Temple's inequality for a sum of exponentials

(a) A particle in three dimensions has H = −∇² + V with V = −20e^(−r) + 2e^(−2r) (ħ²/2m = 1). E₀ is its lowest energy. Enclose E₀ from the mean and variance of H in simple states, with a proved bound on the next level.
(b) As in (a), with V = −36e^(−r) + 2e^(−2r).

Bounds are rounded outwards (lower ones down, upper ones up), ρ is rounded down, and energy variances are rounded up. Gaps and percentages come from the rounded numbers as printed.

(a) The ground state has no node, so work among s states. On u = rψ, with u(0) = 0, H acts as −u″ + Vu. Put z = 1 − e^(−r) ∈ (0, 1), so that z′ = 1 − z and V = −18 + 16z + 2z².

Let E₁ be the bottom of the rest of the spectrum in this sector. The Hulthén potential V₀ = −9/z has levels eₙ = −(9 + (n + 1)²)²/(2n + 2)² while (n + 1)² < 9, and a continuum from −9. Since
  z(V − V₀ − 7) = 9 − 25z + 16z² + 2z³ = 2z(z − 3/4)² + 19(z − 11/16)² + 5/256 ≥ 0
min–max gives E₁ ≥ −169/16 + 7 = −57/16.

If E₁ ≥ ρ, then (H − E₀)(H − ρ) ≥ 0, so a state of mean energy η < ρ and variance σ² gives Temple's bounds η − σ²/(ρ − η) ≤ E₀ ≤ η. Take ρ = −57/16.

For u = φ = z e^(−r), (H + 22)u = (3/z + 16z + 2z²)φ. Averaging over the normalized φ², ⟨zⁿ⁺¹⟩/⟨zⁿ⟩ = (n + 3)/(n + 5), so ⟨1/z²⟩ = 6, ⟨1/z⟩ = 2, ⟨z⟩ = 3/5, ⟨z²⟩ = 2/5, ⟨z³⟩ = 2/7 and ⟨z⁴⟩ = 3/14. Then
  (u, (H + 22)u) = ⟨3/z + 16z + 2z²⟩ = 6 + 48/5 + 4/5 = 82/5
  ‖(H + 22)u‖² = ⟨9/z² + 96 + 12z + 256z² + 64z³ + 4z⁴⟩ = 54 + 96 + 36/5 + 512/5 + 128/7 + 6/7 = 9756/35
so η = −22 + 82/5 = −28/5 and σ² = 9756/35 − (82/5)² = 1712/175. Thus E₀ ≥ −28/5 − (1712/175)/(−57/16 + 28/5) = −11868/1141 > −10.41.

For u = (1 + 2z)φ with φ = z e^(−3r/2), (H + 6)u = (23/4 − 65z/2 + 34z² + 4z³)φ. Averaging over the normalized φ², ⟨zⁿ⁺¹⟩/⟨zⁿ⟩ = (n + 3)/(n + 6), so ⟨z⟩ = 1/2, ⟨z²⟩ = 2/7, ⟨z³⟩ = 5/28, ⟨z⁴⟩ = 5/42, ⟨z⁵⟩ = 1/12 and ⟨z⁶⟩ = 2/33. Then
  ‖u‖² = ⟨1 + 4z + 4z²⟩ = 1 + 2 + 8/7 = 29/7
  (u, (H + 6)u) = ⟨23/4 − 21z − 31z² + 72z³ + 8z⁴⟩ = 23/4 − 21/2 − 62/7 + 90/7 + 20/21 = 17/84
  ‖(H + 6)u‖² = ⟨529/16 − 1495z/4 + 5789z²/4 − 2164z³ + 896z⁴ + 272z⁵ + 16z⁶⟩ = 529/16 − 1495/8 + 827/2 − 2705/7 + 320/3 + 68/3 + 32/33 = 13165/3696
so η = −6 + (17/84)/(29/7) = −2071/348 and σ² = (13165/3696)/(29/7) − (17/348)² < 0.858. Thus E₀ ≥ −2071/348 − 0.858/(−57/16 + 2071/348) > −6.32.

So −6.32 ≤ E₀ ≤ −5.95, a gap of 6.1% of the binding energy. Numerically (uncertified) E₀ ≈ −6.101. On the same scale the lower bounds −10.41 and −6.32 miss it by 71% and 3.6%, and the upper bounds −5.60 and −5.95 by 8.2% and 2.5%. With the numerical E₁ ≈ −1.282 for ρ, the last state would give about −6.135 (uncertified).

(b) Put z = 1 − e^(−r) ∈ (0, 1), so that z′ = 1 − z and V = −34 + 32z + 2z².

The Hulthén potential V₀ = −11/z has levels eₙ = −(11 + (n + 1)²)²/(2n + 2)² while (n + 1)² < 11, and a continuum from −11. Since
  z(V − V₀ − 25/6) = 11 − 229z/6 + 32z² + 2z³ = 2z(z − 1/2)² + 34(z − 29/51)² + 1/153 ≥ 0
min–max gives E₁ ≥ −225/16 + 25/6 = −475/48.

Take ρ = −10.

For u = φ = z e^(−3r/2), (H + 161/4)u = (4/z + 32z + 2z²)φ. Averaging over the normalized φ², ⟨zⁿ⁺¹⟩/⟨zⁿ⟩ = (n + 3)/(n + 6), so ⟨1/z²⟩ = 10, ⟨1/z⟩ = 5/2, ⟨z⟩ = 1/2, ⟨z²⟩ = 2/7, ⟨z³⟩ = 5/28 and ⟨z⁴⟩ = 5/42. Then
  (u, (H + 161/4)u) = ⟨4/z + 32z + 2z²⟩ = 10 + 16 + 4/7 = 186/7
  ‖(H + 161/4)u‖² = ⟨16/z² + 256 + 16z + 1024z² + 128z³ + 4z⁴⟩ = 160 + 256 + 8 + 2048/7 + 160/7 + 10/21 = 15538/21
so η = −161/4 + 186/7 = −383/28 and σ² = 15538/21 − (186/7)² = 4978/147. Thus E₀ ≥ −383/28 − (4978/147)/(−10 + 383/28) = −28285/1236 > −22.89.

For u = (1 + 4z)φ with φ = z e^(−5r/2), (H + 14)u = (−2/z + 127/4 − 129z + 130z² + 8z³)φ. Averaging over the normalized φ², ⟨zⁿ⁺¹⟩/⟨zⁿ⟩ = (n + 3)/(n + 8), so ⟨1/z²⟩ = 21, ⟨1/z⟩ = 7/2, ⟨z⟩ = 3/8, ⟨z²⟩ = 1/6, ⟨z³⟩ = 1/12, ⟨z⁴⟩ = 1/22, ⟨z⁵⟩ = 7/264 and ⟨z⁶⟩ = 7/429. Then
  ‖u‖² = ⟨1 + 8z + 16z²⟩ = 1 + 3 + 8/3 = 20/3
  (u, (H + 14)u) = ⟨−2/z + 95/4 − 2z − 386z² + 528z³ + 32z⁴⟩ = −7 + 95/4 − 3/4 − 193/3 + 44 + 16/11 = −95/33
  ‖(H + 14)u‖² = ⟨4/z² − 127/z + 24385/16 − 17423z/2 + 24864z² − 33032z³ + 14836z⁴ + 2080z⁵ + 64z⁶⟩ = 84 − 889/2 + 24385/16 − 52269/16 + 4144 − 8258/3 + 7418/11 + 1820/33 + 448/429 = 31991/1716
so η = −14 + (−95/33)/(20/3) = −635/44 and σ² = (31991/1716)/(20/3) − (19/44)² < 2.61. Thus E₀ ≥ −635/44 − 2.61/(−10 + 635/44) > −15.03.

So −15.03 ≤ E₀ ≤ −14.43, a gap of 4.1% of the binding energy. Numerically (uncertified) E₀ ≈ −14.526. On the same scale the lower bounds −22.89 and −15.03 miss it by 58% and 3.5%, and the upper bounds −13.67 and −14.43 by 5.9% and 0.66%. With the numerical E₁ ≈ −5.333 for ρ, the last state would give about −14.719 (uncertified).